Three different atoms in a one-dimensional trap

Atoms A, B and C of masses 1, 3 and 2 move on a continuous line, each in a harmonic trap with ħ = ω = 1. Pairs repel by gδ(x − x′), with g(AB) = 3, g(AC) = 2 and g(BC) = 10. E is the second level of odd parity of the internal motion, without the centre of mass's ½.

Bounds are rounded outwards (lower ones down, upper ones up). Gaps come from the printed numbers.

In mass-scaled coordinates this is a plane oscillator, where a pair of reduced mass μ makes a δ line of strength γ = g√μ: 3√(3/4) = 2.5981 for AB, 2√(2/3) = 1.6330 for AC and 10√(6/5) = 10.954 for BC. Each ordering fills a wedge of angle φ, with cos²φ = (3/4) × (2/3)/1² = 1/2 (45.00°) for BAC, cos²φ = (3/4) × (6/5)/3² = 1/10 (71.57°) for ABC and cos²φ = (2/3) × (6/5)/2² = 1/5 (63.43°) for ACB. Free levels are 2, 2, 4, 4, 4, 4, 6, 6, …, and hard cores on all three pairs give 1 + 180°/63.43° in ACB, so 2 ≤ E ≤ 3.838.

In the free states with (1, 0) and (0, 1) quanta along and across AB, √π V = 2.5981 × [[1, 0], [0, 0]] + 1.6330 × [[1/2, 1/2], [1/2, 1/2]] + 10.954 × [[1/10, −3/10], [−3/10, 9/10]] ≈ [[4.510, −2.470], [−2.470, 10.675]], with eigenvalues 3.642 and 11.543, so first order estimates 2 + 11.543/√π = 8.512, beyond even the hard-core value.

Weinstein weakens each line by letting it act on only n Hermite modes. With G their free resolvent, each negative eigenvalue of 1/γ + G(ε) is a level lifted above ε. Take ε = 3.2 and the mode x exp(−x²/2), which leaves 1.7 for the motion across. On one line G = Γ(−0.6)/2Γ(−0.1) = 0.17298. Between lines whose directions differ by θ, √π G = Σⱼ C(2j, j) 4⁻ʲ cos²ʲ⁻¹θ (cos²θ − 2j sin²θ)/(2j + 2 − ε):
AB and AC, θ = 45.00°: √(1/2) × [−1/1.2 − (1/4)/0.8 − (9/32)/2.8 − (25/128)/4.8 − (245/2048)/6.8 + …], so the whole series gives G = −0.52627
AB and BC, θ = 71.57°: √(1/10) × [−1/1.2 − (17/20)/0.8 − (21/160)/2.8 − (53/3200)/4.8 − 0.00194/6.8 + …], so G = −0.34727
AC and BC, θ = 180° − 63.43°: −√(1/5) × [−1/1.2 − (7/10)/0.8 − (9/40)/2.8 − (23/400)/4.8 − (217/16000)/6.8 + …], so G = 0.45494.
On AB, AC and BC, 1/γ + G = [[0.38490 + 0.17298, −0.52627, −0.34727], [−0.52627, 0.61237 + 0.17298, 0.45494], [−0.34727, 0.45494, 0.09129 + 0.17298]], with eigenvalues −0.0065, 0.135 and 1.48. Of two free levels under 3.2, one can stay, so E ≥ 3.2. At 3.25, [[0.602, −0.522, −0.354], [−0.522, 0.830, 0.462], [−0.354, 0.462, 0.309]] lifts zero of two, too few.

Rayleigh–Ritz with polynomials in each wedge's polar coordinates gives upper bounds. Gaps are relative to the shift from 2, about 1.27.
n | trial functions | lower | upper | gap | time
1 | 6 | 3.20 | 3.84 | 50% | 0.11 s
2 | 18 | 3.261 | 3.277 | 1.3% | 0.13 s
4 | 60 | 3.26509 | 3.26558 | 0.039% | 0.15 s
8 | 126 | 3.265494 | 3.265560 | 0.0052% | 0.22 s
16 | 270 | 3.2655491 | 3.2655591 | 0.00079% | 0.44 s
32 | 432 | 3.2655574 | 3.2655591 | 0.00013% | 1.1 s
So 3.2655574 ≤ E ≤ 3.2655591. Eight modes give 3.258 without AB (whose trial ⟨V⟩ is 0.011), 3.189 without AC (whose trial ⟨V⟩ is 0.196) and 3.110 without BC (whose trial ⟨V⟩ is 0.118).

The same methods enclose the other low levels of this symmetry.
level | free | bounds (lower at n = 8) | all cores hard
lowest | 2 | [3.103457, 3.103498] | 1 + 180°/71.57° ≈ 3.515 in ABC
third | 4 | [4.262895, 4.262902] | 1 + 180°/45.00° ≈ 5.000 in BAC
fourth | 4 | [5.02666, 5.02682] | 3 + 180°/71.57° ≈ 5.515 in ABC
fifth | 4 | [5.20775, 5.20801] | 3 + 180°/63.43° ≈ 5.838 in ACB
sixth | 4 | [5.583846, 5.583849] | 1 + 360°/71.57° ≈ 6.030 in ABC

Scaling all couplings:
g(AB), g(AC), g(BC) | lower at n = 16 | upper
0.3, 0.2, 1 | 2.4611858 | 2.4611863
1.5, 1, 5 | 3.0390479 | 3.0390537
6, 4, 20 | 3.503197 | 3.503209
30, 20, 100 | 3.7737417 | 3.7737512